The cost of spin 33/2 in Cs¹⁸⁺

In atomic units and in the continuum, 37 electrons around a fixed charge 55 have H = Σ (pᵢ²/2 − 55/rᵢ) + Σ 1/rᵢⱼ, with 666 pairs. E is the lowest energy, and E′ the lowest with 35 spins up and 2 down (total spin at least 33/2). Bound Δ = E′ − E.

Final and intermediate bounds are rounded outwards (lower ones down, upper ones up), with their coefficients rounded in the safe direction. Percentages come from the printed numbers.

1. Bare shells. Each spin has n² places at −3025/(2n²). Freely filled, the shells hold 2, 8, 18, 9. At spin 33/2 they hold 1, 4, 9, 16, 5 up and 1, 1 down. Without repulsion,
E ≥ −(3025/2)·(2 + 8/4 + 18/9 + 9/16) = −317625/32 ≥ −9926,
E′ ≥ −(3025/2)·(2 + 5/4 + 9/9 + 16/16 + 5/25) = −65945/8 ≥ −8244.

2. Screened shells. Let v = δ/(e^(δr) − 1). Lowering the centrifugal 1/r² to v² + δv makes −55v solvable (Eckart), with levels −(55/n − nδ/2)²/2 for all ℓ < n. Once n²δ ≥ 110 a level counts as 0, which is higher. The two fillings give at least
S = −(55 − δ/2)² − 4(55/2 − δ)² − 9(55/3 − 3δ/2)² = −9075 + 770δ − 49δ²/2, if δ ≥ 55/8, which unbinds n = 4 and leaves 9 of the 37 at zero energy;
S′ = −(55 − δ/2)² − (5/2)(55/2 − δ)² − (9/2)(55/3 − 3δ/2)² − 8(55/4 − 2δ)² = −63525/8 + 880δ − 359δ²/8, if δ ≥ 4.4, which unbinds n = 5 and leaves 5 of the 37 at zero energy.
A cloud with potential Q(1/r − v) turns p²/2 − 55/r into Q/55 of the screened operator plus 1 − Q/55 of the bare one, and each is filled separately.

3. Onsager's inequality. The kernel (1 − e^(−μr))/r < 1/r is positive definite, and completing its square about a potential u(r)/r with u(0) = 0 gives Σ 1/rᵢⱼ ≥ Σ u(rᵢ)/rᵢ − ½∫(u′² + u″²/μ²)dr − 37μ/2. For u = Q(1 − rv) the integral term is Q²(δ + δ³/(5μ²))(15 − π²)/36, and (15 − π²)/36 < 1/7. Here and below, the rows show each energy's best Q from a scan of integers, and one other.
Q = 37, μ = 1.6δ: E ≥ (37/55)S − (18/55)·9926 − (1369/7 + 1369/(35·1.6²) + 37·1.6/2)δ ≥ −9354 + 277.5δ − 16.49δ², at least −8187 for δ = 8.4.
Q = 41, μ = 1.7δ: E ≥ (41/55)S − (14/55)·9926 − (1681/7 + 1681/(35·1.7²) + 37·1.7/2)δ ≥ −9292 + 285.7δ − 18.27δ², at least −8176 for δ = 7.8.
Q = 37, μ = 1.6δ: E′ ≥ (37/55)S′ − (18/55)·8244 − (1369/7 + 1369/(35·1.6²) + 37·1.6/2)δ ≥ −8040 + 351.5δ − 30.19δ², at least −7017 for δ = 5.8.
Q = 41, μ = 1.7δ: E′ ≥ (41/55)S′ − (14/55)·8244 − (1681/7 + 1681/(35·1.7²) + 37·1.7/2)δ ≥ −8018 + 367.7δ − 33.46δ², at least −7008 for δ = 5.5.

4. Trial states. For this bound, take the fillings 1s² 2p⁶ 2s² 3d¹⁰ 3s² 3p⁶ 4f⁹ and 1s² 2p⁴ 2s¹ 3d⁵ 3s¹ 3p³ 4f⁷ 4s¹ 4p³ 4d⁵ 5g⁵, which needn't be the atom's own. Average over determinants and drop exchange. By Newton's theorem each pair repels by at most ⟨1/r⟩ of its later member, so each subshell sees a point charge Z* and can be hydrogenic. Within a nodeless one there is a further factor 1 − C(4n, 2n)/16ⁿ, at most 5/8 for 1s, 0.73 for 2p, 0.78 for 3d, 0.81 for 4f and 0.83 for 5g. Some combination of hydrogenic 3d and 4d is orthogonal to the 3d already chosen, and serves as 4d with energy at most −Z*²/32; likewise for 2s, 3s, 3p, 4s and 4p.
1s²: Z* = 55 − 5/16 = 54.6875, energy −2·54.6875²/2 ≤ −2990
2p⁶: Z* = 55 − 2 − 2.5·0.73 = 51.175, energy −6·51.175²/8 ≤ −1964
2s²: Z* = 55 − 8 − 0.5 = 46.5, energy −2·46.5²/8 ≤ −540
3d¹⁰: Z* = 55 − 10 − 4.5·0.78 = 41.49, energy −10·41.49²/18 ≤ −956
3s²: Z* = 55 − 20 − 0.5 = 34.5, energy −2·34.5²/18 ≤ −132
3p⁶: Z* = 55 − 22 − 2.5 = 30.5, energy −6·30.5²/18 ≤ −310
4f⁹: Z* = 55 − 28 − 4·0.81 = 23.76, energy −9·23.76²/32 ≤ −158
The sum gives E ≤ −7050.
1s²: Z* = 55 − 5/16 = 54.6875, energy −2·54.6875²/2 ≤ −2990
2p⁴ (3↑, 1↓): Z* = 55 − 2 − 1.5·0.73 = 51.905, energy −4·51.905²/8 ≤ −1347
2s¹ (1↑, 0↓): Z* = 55 − 6 = 49, energy −49²/8 ≤ −300
3d⁵ (5↑, 0↓): Z* = 55 − 7 − 2·0.78 = 46.44, energy −5·46.44²/18 ≤ −599
3s¹ (1↑, 0↓): Z* = 55 − 12 = 43, energy −43²/18 ≤ −102
3p³ (3↑, 0↓): Z* = 55 − 13 − 1 = 41, energy −3·41²/18 ≤ −280
4f⁷ (7↑, 0↓): Z* = 55 − 16 − 3·0.81 = 36.57, energy −7·36.57²/32 ≤ −292
4s¹ (1↑, 0↓): Z* = 55 − 23 = 32, energy −32²/32 = −32
4p³ (3↑, 0↓): Z* = 55 − 24 − 1 = 30, energy −3·30²/32 ≤ −84
4d⁵ (5↑, 0↓): Z* = 55 − 27 − 2 = 26, energy −5·26²/32 ≤ −105
5g⁵ (5↑, 0↓): Z* = 55 − 32 − 2·0.83 = 21.34, energy −5·21.34²/50 ≤ −45
The sum gives E′ ≤ −6176.

Result: Δ ≥ 7050 − 7008 = 42 and Δ ≤ 8176 − 6176 = 2000. So the ground state of Cs¹⁸⁺ has spin at most 31/2. The bare shells alone give Δ ≥ −1194, so the proof needs the screening. The interval from 42 to 2000 is 116% as wide as the bare value of Δ, which step 1 puts at 9926 − 8244 = 1682. A numerical mean field gives −7427 and −6449, so Δ ≈ 978 (uncertified).

Second case. The cost of spin 31/2 in Hf³⁵⁺. 37 electrons around a fixed charge 72 have H = Σ (pᵢ²/2 − 72/rᵢ) + Σ 1/rᵢⱼ, with 666 pairs. E is the lowest energy, and E′ the lowest with 34 spins up and 3 down (total spin at least 31/2).

1. Bare shells. Each spin has n² places at −2592/n². Freely filled, the shells hold 2, 8, 18, 9. At spin 31/2 they hold 1, 4, 9, 16, 4 up and 1, 2 down. Without repulsion,
E ≥ −2592·(2 + 8/4 + 18/9 + 9/16) = −17010,
E′ ≥ −2592·(2 + 6/4 + 9/9 + 16/16 + 4/25) ≥ −14671.

2. Screened shells. The two fillings give at least
S = −(72 − δ/2)² − 4(36 − δ)² − 9(24 − 3δ/2)² = −15552 + 1008δ − 49δ²/2, if δ ≥ 9, which unbinds n = 4 and leaves 9 of the 37 at zero energy;
S′ = −(72 − δ/2)² − 3(36 − δ)² − (9/2)(24 − 3δ/2)² − 8(18 − 2δ)² = −14256 + 1188δ − 363δ²/8, if δ ≥ 5.76, which unbinds n = 5 and leaves 4 of the 37 at zero energy.

3. Onsager's inequality. The kernel (1 − e^(−μr))/r < 1/r is positive definite, and completing its square about a potential u(r)/r with u(0) = 0 gives Σ 1/rᵢⱼ ≥ Σ u(rᵢ)/rᵢ − ½∫(u′² + u″²/μ²)dr − 37μ/2.
Q = 37, μ = 1.6δ: E ≥ (37/72)S − (35/72)·17010 − (1369/7 + 1369/(35·1.6²) + 37·1.6/2)δ ≥ −16261 + 277.5δ − 12.60δ², at least −14734 for δ = 11.
Q = 41, μ = 1.7δ: E ≥ (41/72)S − (31/72)·17010 − (1681/7 + 1681/(35·1.7²) + 37·1.7/2)δ ≥ −16180 + 285.7δ − 13.96δ², at least −14719 for δ = 10.
Q = 37, μ = 1.6δ: E′ ≥ (37/72)S′ − (35/72)·14671 − (1369/7 + 1369/(35·1.6²) + 37·1.6/2)δ ≥ −14458 + 370.0δ − 23.32δ², at least −12991 for δ = 7.9.
Q = 42, μ = 1.8δ: E′ ≥ (7/12)S′ − (5/12)·14671 − (1764/7 + 1764/(35·1.8²) + 37·1.8/2)δ ≥ −14429 + 392.1δ − 26.47δ², at least −12977 for δ = 7.4.

4. Trial states.
1s²: Z* = 72 − 5/16 = 71.6875, energy −2·71.6875²/2 ≤ −5139
2p⁶: Z* = 72 − 2 − 2.5·0.73 = 68.175, energy −6·68.175²/8 ≤ −3485
2s²: Z* = 72 − 8 − 0.5 = 63.5, energy −2·63.5²/8 ≤ −1008
3d¹⁰: Z* = 72 − 10 − 4.5·0.78 = 58.49, energy −10·58.49²/18 ≤ −1900
3s²: Z* = 72 − 20 − 0.5 = 51.5, energy −2·51.5²/18 ≤ −294
3p⁶: Z* = 72 − 22 − 2.5 = 47.5, energy −6·47.5²/18 ≤ −752
4f⁹: Z* = 72 − 28 − 4·0.81 = 40.76, energy −9·40.76²/32 ≤ −467
The sum gives E ≤ −13045.
1s²: Z* = 72 − 5/16 = 71.6875, energy −2·71.6875²/2 ≤ −5139
2p⁵ (3↑, 2↓): Z* = 72 − 2 − 2·0.73 = 68.54, energy −5·68.54²/8 ≤ −2936
2s¹ (1↑, 0↓): Z* = 72 − 7 = 65, energy −65²/8 ≤ −528
3d⁵ (5↑, 0↓): Z* = 72 − 8 − 2·0.78 = 62.44, energy −5·62.44²/18 ≤ −1082
3s¹ (1↑, 0↓): Z* = 72 − 13 = 59, energy −59²/18 ≤ −193
3p³ (3↑, 0↓): Z* = 72 − 14 − 1 = 57, energy −3·57²/18 ≤ −541
4f⁷ (7↑, 0↓): Z* = 72 − 17 − 3·0.81 = 52.57, energy −7·52.57²/32 ≤ −604
4s¹ (1↑, 0↓): Z* = 72 − 24 = 48, energy −48²/32 = −72
4p³ (3↑, 0↓): Z* = 72 − 25 − 1 = 46, energy −3·46²/32 ≤ −198
4d⁵ (5↑, 0↓): Z* = 72 − 28 − 2 = 42, energy −5·42²/32 ≤ −275
5g⁴ (4↑, 0↓): Z* = 72 − 33 − 1.5·0.83 = 37.755, energy −4·37.755²/50 ≤ −114
The sum gives E′ ≤ −11682.

Result: Δ ≥ 13045 − 12977 = 68 and Δ ≤ 14719 − 11682 = 3037. So the ground state of Hf³⁵⁺ has spin at most 29/2. The bare shells alone give Δ ≥ −1626, so the proof needs the screening. The interval from 68 to 3037 is 127% as wide as the bare value of Δ, which step 1 puts at 17010 − 14671 = 2339. A numerical mean field gives −13625 and −12100, so Δ ≈ 1525 (uncertified).